Temple and Schur bounds for Fe₄ as a sulfide-bridged cubane

All 4 sites are Fe³⁺ (s = 5/2). H = Σ J Sᵢ·Sⱼ over 6 bonds (model values, cm⁻¹):
J = 230 on 2–4
J = 220 on 2–3
J = 200 on 1–2, 1–4, 3–4
J = 150 on 1–3
Bound E(S), the lowest energy of total spin S, and find the ground state's spin.

Bounds are rounded outwards (lower ones down, upper ones up), and the squared elements w and the terms of Schur's sum are rounded up. Errors and differences come from the printed numbers.

With S(…) summing spins, H is H₀ = 150 S₁·S₃ + 230 S₂·S₄ + 200 S(1,3)·S(2,4) plus V = 20 S₂·S₃. If S(1,3) and S(2,4) have spins a and b, H₀ has Kambe's levels ε = −25 a(a+1) + 15 b(b+1) + 100 S(S+1) − 3325. Also 20 S₂·S₃ ≥ −20×(5/2)×(5/2 + 1) = −175.

By Weyl, a sector's nth level is at least its nth ε − 175; ρ is this bound for n = 2. Its first Kambe state has ⟨H⟩ = η ≥ E, where each bond of V adds J × projection factors × the dot product of the groups it joins. V's squared elements w to other states follow from 6j symbols, and only nonzero ones are listed. Temple gives E ≥ η − Σw/(ρ − η) if η < ρ. The Schur complement gives E ≥ L if L < ρ and Σ w/(ε − 175 − L) ≤ η − L.

S = 0, 6 multiplets: (a, b) = (5, 5) at ε = −3625, (4, 4) at −3525, (3, 3) at −3445, (2, 2) at −3385, …
  η = −3625 + 20×(1/2)×(1/2)×(−30) = −3775, and ρ = −3700.
  To (4, 4) at −3525: w = 20²×275/144 < 763.9
  Temple: E ≥ −3775 − 763.9/75 ≥ −3785.19.
  Schur: L = −3784.09 works, as 763.9/84.09 ≤ 9.085 ≤ 9.09.

S = 1, 15 multiplets: (a, b) = (5, 4) at ε = −3575, (4, 3) at −3445, (5, 5) at −3425, (3, 2) at −3335, …
  η = −3575 + 20×(1/2)×(1/2)×(−24) = −3695, and ρ = −3620.
  To (4, 3) at −3445: w = 20²×275/81 < 1358.1
  To (5, 5) at −3425: w = 20²×3/8 = 150
  To (4, 4) at −3325: w = 20²×11/36 < 122.23
  To (4, 5) at −3175: w = 20²×1/1296 < 0.30865
  Temple: E ≥ −3695 − 1630.63865/75 ≥ −3716.75.
  Schur: L = −3711.73 works, as 1358.1/91.73 + 150/111.73 + 122.23/211.73 + 0.30865/361.73 ≤ 14.8055 + 1.3426 + 0.5773 + 0.0009 = 16.7263 ≤ 16.73.

Diagonalization certifies −3780.2484 ≤ E(0) ≤ −3780.2483. Errors from that upper end, relative to η − E ≈ −3775 + 3780.2483 = 5.2483, with Schur and Ritz keeping the lowest Kambe states exactly:
  Weyl: ≥ −3800 (376%)
  Temple: ≥ −3785.19 (94%)
  1 state: ≥ −3784.09 (73%), ≤ −3775 (100%)
  2 states: ≥ −3780.48 (4.4%), ≤ −3779.93 (6.1%)
  3 states: ≥ −3780.259 (0.20%), ≤ −3780.231 (0.33%)
  5 states: ≥ −3780.2485 (<0.01%), ≤ −3780.2483 (<0.01%)
Second-order perturbation theory, −3775 − 763.9/100 ≈ −3782.64, is too low by 46% of η − E.

For other spins Weyl gives E(2) ≥ −3470 from (5, 3), E(3) ≥ −2960 from (5, 2), E(4) ≥ −2220 from (5, 1), and no less for the rest. So S = 0 is lowest, by between −3711.73 + 3780.2483 = 68.5183 and −3695 + 3780.2484 = 85.2484 cm⁻¹.